Ground state of 5 particles with the Yukawa repulsion exp(−2r)/r on an oblate spheroid

5 identical classical particles lie on the spheroid ρ² + (z/0.25)² = 1 (ρ is the distance from the z axis). Each of the 10 pairs adds v = exp(−2r)/r, with r the straight-line distance. Enclose the lowest energy E₀ over all configurations.

Bounds are rounded outwards (lower ones down, upper ones up). Gaps come from the printed bounds.

The tangent in r² at r = 1.58 gives v ≥ 0.082703 − 0.022373r² (rounded outwards). All points lie in a ball of squared radius 1, so Σ_pairs r² ≤ 25, and E₀ ≥ 0.267. A regular 5-gon at ρ = 1 has the distances 1.176, 1.902. Unrounded, they give v = 0.0810333, 0.0117114, so E₀ ≤ 0.463724.

The best of 600 numerical descents (point group D5h), with its particles grouped by place on the meridian, and with distances and energies from the unrounded positions:
particles | ρ | z | azimuths φ (°) | nearest r | Σv within
5 | 1 | 0 | 0 72 144 216 288 | 1.176 | 0.463724
The total, verified and rounded up, gives E₀ ≤ 0.463724.

Let K(x, x′) = Σ_m K_m(s, s′) cos m(φ − φ′), s being the place on the meridian. If each K_m is a positive semidefinite form in a few functions of s, then Σ_ij K, with i = j included, is a sum of squares. Subtracting it and sharing the one-body terms among the pairs gives E₀ ≥ 10 min [v − 2K(x, x′) + W(x) + W(x′)] with W = −K(x, x)/4. With functions adapted to the trial configuration above, a semidefinite program picks K at sampled positions, and the minimum is then bounded rigorously on small cells that cover all positions. Its dual, the relaxed optimum, is a pair distribution that no configuration need have. The table gives its (uncertified) particle count and mean z. Gaps are relative to 5a|v′(a)| = 1.34, with a = 1.18 the median nearest distance.
functions for m = 0, 1, … | relaxed optimum | lower bound | gap | seconds
2 1 | 5 at ≈0 | 0.267 | 15% | 4.7
4 1 1 | 5 at ≈0 | 0.4088 | 4.1% | 6.7
4 3 2 1 1 | 5 at ≈0 | 0.463657 | 0.0050% | 6.5

A harmonic costs nothing on a thin ring where its own sum vanishes. On the trial's largest row, the unrounded angles give Σ_ij cos m(φ − φ′) = 0 for m = 1 to 4. Most of the best kernel's gap of 6.7×10⁻⁵ is lost in passing from sampled positions to whole cells.

In all, 0.463657 ≤ E₀ ≤ 0.463724, a gap of 0.0050% against the tangent's 15%.